The Hartree–Fock weight in HNCl⁺, from energy moments

HNCl⁺ lies in the yz plane, with z pointing from N to Cl and H on the +y side. It has N–H = 1.05 Å, N–Cl = 1.57 Å and ∠HNCl = 109°. Ĥ is the Coulomb Hamiltonian of 12 electrons (12 more are frozen) in 9 orbitals: 6a′² 7a′² 8a′² 9a′² 2a″² 10a′² of Hartree–Fock (RHF) in cc-pVDZ, and the 3 virtual combinations closest to the STO-3G space. Its rounded integrals define a finite-basis problem, not the continuum one. Energies are in mEh, with totals counted from E(RHF) = −514.064 Eh. The Fock levels are 6a′ −1650 (48% on N), 7a′ −1307 (49% on Cl), 8a′ −1025 (49% on N), 9a′ −923 (58% on N), 2a″ −852 (75% on Cl), 10a′ −759 (70% on Cl), 3a″ −275 (75% on N), 11a′ 18 (53% on Cl) and 12a′ 197 (62% on H). Percentages are uncertified weights of orbitals on atoms and, below, of vectors in excitations i → a of the RHF determinant (only the largest are listed).

ψ is the lowest of 1316 ¹A′ states (in Cs), with energy E₀. Bound w = |⟨Φ|ψ⟩|², for the RHF determinant Φ, from its Lanczos coefficients a_k (diagonal) and b_k, which encode its energy moments, and a sharp floor under the second level. Bounds are rounded outwards. Widths are taken from the printed bounds; other table entries, intermediate steps and diagnostics use unrounded values.

As exceptions, (V/D)², the share of the variance and the share of the slack come from the printed numbers.

The second ¹A′ level (64% 10a′² → 3a″²), rounded down, is β = 88. A verified Cholesky factorization of Ĥ − β plus a rank-one term proves that only ψ lies below it (this step needs the whole matrix, and is not timed below). So w is Φ's whole weight below 88. These are the heaviest excitations in ψ, each with the norm V and mean energy D of its part of ĤΦ, and the first-order weight (V/D)² (all uncertified):
excitation | coupling V | energy D | (V/D)² | weight in ψ
2a″² → 3a″² | 122 | 746 | 0.027 | 0.024
2a″ → 3a″ | 0 | – | 0 | 0.018
9a′ 2a″ → 3a″ 11a′ | 135 | 965 | 0.020 | 0.012
8a′ 2a″ → 3a″ 11a′ | 111 | 1039 | 0.011 | 0.0056
6a′ 2a″ → 3a″ 11a′ | 107 | 1642 | 0.0042 | 0.0034

Their V² make up 36% of the variance, b₁² = 396.20². With a₁ = 0, Cantelli's inequality gives w ≥ 88²/(88² + 396.20²) ≈ 0.047. Next, a₂ = 1793.79, so the Ritz values are 896.895 ∓ √(896.895² + 396.20²) = −83.61 and 1877.40. As E₀ is below the first, averaging (Ĥ − 1877.40)² in Φ gives w ≤ (396.20² + 1877.40²)/1961.01² ≈ 0.958 (Gauss). For the other side, the pivots of the Lanczos matrix minus β start from d₁ = −88, with d₂ = 1793.79 − 88 + 396.20²/88 = 3489.6. Closing the chain with a* = β + b₂²/d₂ = 88 + 809.05²/3489.6 = 275.6 makes β an eigenvalue, with the levels −223, 88 and 2204.4 (Gauss–Radau) and the lowest eigenvector (1, −0.5629, 0.9133). No spectrum with these moments has less weight below β (Chebyshev–Markov–Stieltjes), so w ≥ 1/(1 + 0.5629² + 0.9133²) ≈ 0.464.

Repeating this for 10 steps (20 ms to find a_k and b_k), the lowest levels also enclose E₀ (Lehmann, Ritz). The last column uses the uncertified w = 0.8949:
k | a_k | b_k | d_k | a* | E₀ ≥ | E₀ ≤ | w ≥ | w ≤ | width/(1 − w)
1 | 0 | 396 | −88 | −1696 | −1783.9 | 0 | 0.047 | 1 | 9.1
2 | 1794 | 809 | 3490 | 276 | −223.1 | −83.6 | 0.464 | 0.958 | 4.7
3 | 2453 | 1297 | 2177 | 860 | −131.9 | −96.1 | 0.735 | 0.940 | 2.0
4 | 2671 | 1470 | 1811 | 1281 | −114.8 | −100.7 | 0.827 | 0.928 | 0.96
5 | 2991 | 1746 | 1710 | 1871 | −110.3 | −103.1 | 0.858 | 0.919 | 0.58
6 | 3694 | 1871 | 1822 | 2008 | −108.6 | −104.6 | 0.872 | 0.910 | 0.36
7 | 4271 | 2316 | 2263 | 2459 | −107.7 | −105.5 | 0.879 | 0.904 | 0.24
8 | 5077 | 2298 | 2618 | 2104 | −107.2 | −105.9 | 0.885 | 0.900 | 0.14
9 | 4437 | 1954 | 2333 | 1725 | −106.82 | −106.21 | 0.8890 | 0.8973 | 0.079
10 | 4210 | 2017 | 2484 | 1726 | −106.62 | −106.32 | 0.8916 | 0.8961 | 0.043

At k = 3, 78% of the slack is in the lower bound, whose spectrum puts 0.22 at 88. The true second level has 0.0021, and the heaviest excited levels have 0.035 at 173 (70% 2a″ → 3a″), 0.0028 at 272 (38% 9a′² → 3a″²) and 0.0038 at 511 (50% 2a″² → 3a″²), uncertified. Lowering β to −9 or −68 would leave w ≥ 0.430 or 0.061. Knowing E₀ = −106.41 would give Eckart's w ≥ 88/194.41 ≈ 0.452, and Gordon's w ≤ 1/(1 + (106.41/396.20)²) ≈ 0.933, and then [0.826, 0.916] at k = 2, [0.871, 0.906] at k = 3 and [0.883, 0.900] at k = 4.

Varying ∠HNCl, with new orbitals each time:
∠HNCl | b₁ | a₂ | b₂ | β | w ≥ (Cantelli) | w at k = 2 | w later | heaviest excitation
90° | 403 | 1796 | 821 | 110 | 0.069 | [0.514, 0.957] | [0.8936, 0.8967] at k = 10 | 2.4% 2a″² → 3a″²
109° | 396 | 1794 | 809 | 88 | 0.047 | [0.464, 0.958] | [0.8916, 0.8961] at k = 10 | 2.4% 2a″² → 3a″²
120° | 392 | 1794 | 803 | 68 | 0.029 | [0.408, 0.959] | [0.8909, 0.8942] at k = 11 | 2.4% 2a″² → 3a″²
140° | 381 | 1799 | 793 | 23 | 0.003 | [0.250, 0.961] | [0.8861, 0.8896] at k = 13 | 2.2% 2a″² → 3a″²
160° | 367 | 1814 | 780 | −17 | none | [0.091, 0.964] | [0.8745, 0.8791] at k = 16 | 2.5% 10a′² → 3a″²